Spin conditions in density-matrix bounds: TiF, (9e, 9o)

The bond length is set to 1.73 Å. H is the Coulomb Hamiltonian of 9 electrons in the 9 natural orbitals of a CASSCF/def2-SVP solution, averaged equally over ²A₁ and ⁴A₂, with 11 inner orbitals (7 a₁, 2 b₁, 2 b₂) kept full. This finite model is defined by its integrals in double precision, and its lower bounds say nothing about the continuum.

Orbitals (C2v labels; main atomic weights; outer means beyond the valence shells):
1 (b₁), 2 (b₂): F 2pπ
3 (a₁): σ on F; F 2p 86%, Ti 3d 9%
4 (a₁): σ on Ti; Ti 4s 82%, Ti 3d 14%
5 (a₁), 6 (a₂): Ti 3dδ
7 (a₁): partly outer F pσ
8 (b₁), 9 (b₂): outer F pπ

The determinant Φ with occupations |222210000⟩ and unpaired spins up lies at −947.6563 hartree. E is H's lowest doublet eigenvalue, in millihartree (mEh) from there, and −E will be called the correlation energy. How much does each way of imposing the spin tighten the lower bound, and can the bounds order the doublet and the quartet of this H?

Energy bounds are rounded outwards (lower ones down, upper ones up). The gaps and percentages that follow come from the printed numbers.

⟨H⟩ is linear in the one- and two-electron density matrices (the moments), so its minimum under conditions that every state obeys is a lower bound, here certified in interval arithmetic. The minimizing moments are called the optimum. With annihilators a, occupations n = a†a and their total N, ⟨B†B⟩ ≥ 0 for any linear combination B of monomials aa (D), a†a† (Q) or a†a (G). For aaa (T1) or a†aa (T2), the three-electron terms cancel in ⟨B†B + BB†⟩ ≥ 0. T2′ is ⟨B†B + CC†⟩ ≥ 0, where C is of type a†aa and B adds single annihilators to it.

Full CI (2,224 ²A₁ functions) gives a state Ψ with the leading weights |222210000⟩ 0.963, |222012000⟩ 0.0066, |112210011⟩ 0.0062, |121210110⟩ 0.0059, |211210101⟩ 0.0059, |220210200⟩ 0.0038 and occupations 1.979, 1.979, 1.979, 1.986, 1.000, 0.014, 0.021, 0.021, 0.021. Ψ proves E ≤ −103.040 and is numerically exact, so a lower bound's gap to that is its own slack. The lowest quartet (⁴A₂, led by |222111000⟩ 0.970, |112111011⟩ 0.0061) is at most −125.607 and the lowest sextet (⁶A₂, led by |122111010⟩ 0.426, |212111001⟩ 0.426) is at most 825.0.

With only ⟨X(N − 9)⟩ = 0, for X = 1 or a†a, every spin is admitted, so the quartet caps the bound at −125.607. ⟨X(S_z − 1/2)⟩ = 0 admits every S ≥ 1/2, so the quartet caps that bound at −125.607. ⟨S²⟩ = 3/4 can also be put on spin-averaged moments. One can also fix ⟨S²⟩ together with any S_z of the doublet. In the top component, S_z = 1/2, which is Ψ's and has 5 ↑ and 4 ↓ electrons, ⟨S₋S₊⟩ = 3/4 − 1/2×3/2 = 0, so ⟨XS₊⟩ = 0 as well.

Lower bounds on E, with gaps over the correlation energy (– was not run):
imposed | moments | DQG | DQG+T1 | DQG+T1+T2′ | seconds | ⟨S²⟩ at DQG
no spin | 498 | −132.0 (28%) | −128.8 (25%) | −126.0 (22%) | 0.2/0.4/3.9 | 3.49
S², averaged | 498 | −114.32 (11%) | −105.76 (2.6%) | −103.371 (0.32%) | 0.2/0.5/3.8 | 0.75
S_z = 1/2 alone | 1,279 | −131.1 (27%) | −128.3 (25%) | – | 1.2/2.4 | 3.67
S², S_z = 1/2, S₊ | 1,279 | −108.59 (5.4%) | −104.970 (1.9%) | −103.322 (0.27%) | 1.4/2.7/23 | 0.75

The top component closes 51% of the averaged DQG gap. In a true doublet, the projection theorem gives that component's n↑, n↓ = n/2 ± 2/3 ⟨s·S⟩ for an orbital with occupation n and spin s. At the DQG optima (uncertified):
orbital | n↑, n↓ in Ψ | top component | averaged n | averaged ⟨s·S⟩ | implied n↑, n↓
1 | 0.990, 0.990 | 0.987, 0.988 | 1.971 | −0.026 | 0.968, 1.003
2 | 0.990, 0.990 | 0.987, 0.988 | 1.971 | −0.026 | 0.968, 1.003
3 | 0.989, 0.990 | 0.988, 0.988 | 1.974 | −0.021 | 0.973, 1.001
4 | 0.993, 0.993 | 0.981, 0.943 | 1.767 | 0.131 | 0.971, 0.796
5 | 1.000, 0.000 | 0.965, 0.037 | 1.053 | 0.645 | 0.957, 0.097
6 | 0.007, 0.007 | 0.058, 0.022 | 0.194 | 0.048 | 0.129, 0.065
7 | 0.011, 0.010 | 0.012, 0.011 | 0.023 | −0.001 | 0.011, 0.012
8 | 0.010, 0.010 | 0.012, 0.011 | 0.023 | −0.001 | 0.011, 0.012
9 | 0.010, 0.010 | 0.012, 0.011 | 0.023 | −0.001 | 0.011, 0.012
No doublet has n₁↓ = 1.003 or n₂↓ = 1.003.

With S_z = 1/2 alone, the DQG optimum breaks ⟨XS₊⟩ = 0 for X = a†₆↓a₆↑.
term of XS₊ | Ψ | that optimum
a†₁↑a†₆↓a₆↑a₁↓ | 0.000 | 0.000
a†₂↑a†₆↓a₆↑a₂↓ | 0.000 | 0.000
a†₃↑a†₆↓a₆↑a₃↓ | 0.000 | 0.001
a†₄↑a†₆↓a₆↑a₄↓ | 0.000 | 0.321
a†₅↑a†₆↓a₆↑a₅↓ | 0.000 | 0.320
n₆↓ − n₆↑n₆↓ | 0.000 | 0.323
a†₆↓a†₇↑a₇↓a₆↑ | 0.000 | 0.000
a†₆↓a†₈↑a₈↓a₆↑ | 0.000 | 0.002
a†₆↓a†₉↑a₉↓a₆↑ | 0.000 | 0.002
sum | 0.000 | 0.969

Even in the top component, the DQG optimum violates T1, for example on orbitals 5, 6 [Ti 3dδ]. For B = a₆↑a₅↓a₅↑ (braces are anticommutators), {B†, B} = n₅↑n₅↓n₆↑ + (1−n₅↑)(1−n₅↓)(1−n₆↑) = 1 − n₅↑ − n₅↓ − n₆↑ + n₅↑n₅↓ + n₅↑n₆↑ + n₅↓n₆↑ has the rounded mean 0.000 in Ψ, but −0.013 in that optimum. Alone, this inequality gives E ≥ −108.29, closing 5.4% of the gap.

There too, the DQG optimum violates T2, for example on orbitals 2 [F 2pπ], 5 [Ti 3dδ] and 9 [outer F pπ]. For B = a†₅↓a₉↑a₂↑, {B†, B} = n₂↑(1−n₅↓)n₉↑ + (1−n₂↑)n₅↓(1−n₉↑) = n₅↓ − n₂↑n₅↓ + n₂↑n₉↑ − n₅↓n₉↑ has the rounded mean 0.000 in Ψ, but −0.005 in that optimum. Alone, this inequality gives E ≥ −108.45, closing 2.5% of the gap.

With averaged moments, the DQG optimum violates T1, for example on orbitals 5, 6 [Ti 3dδ]. For B = a₆↑a₅↓a₅↑, {B†, B} = n₅↑n₅↓n₆↑ + (1−n₅↑)(1−n₅↓)(1−n₆↑) = 1 − n₅↑ − n₅↓ − n₆↑ + n₅↑n₅↓ + n₅↑n₆↑ + n₅↓n₆↑ has the rounded mean 0.000 in the averaged Ψ, but −0.059 in that optimum.

The quartet is bounded with averaged moments and ⟨S²⟩ = 15/4. With the top component's bounds and the two trial energies, that encloses its height above the doublet.
conditions | quartet ≥ | at least | at most
DQG | −131.57 | −131.57 − (−103.040) = −28.530 | −125.607 − (−108.59) = −17.017
DQG+T1 | −127.540 | −127.540 − (−103.040) = −24.500 | −125.607 − (−104.970) = −20.637
DQG+T1+T2′ | −125.906 | −125.906 − (−103.040) = −22.866 | −125.607 − (−103.322) = −22.285
DQG proves that the quartet is the lower of the two in these orbitals, and the last rung pins the splitting to a width of 0.581, or 2.6% of the trial energies' difference.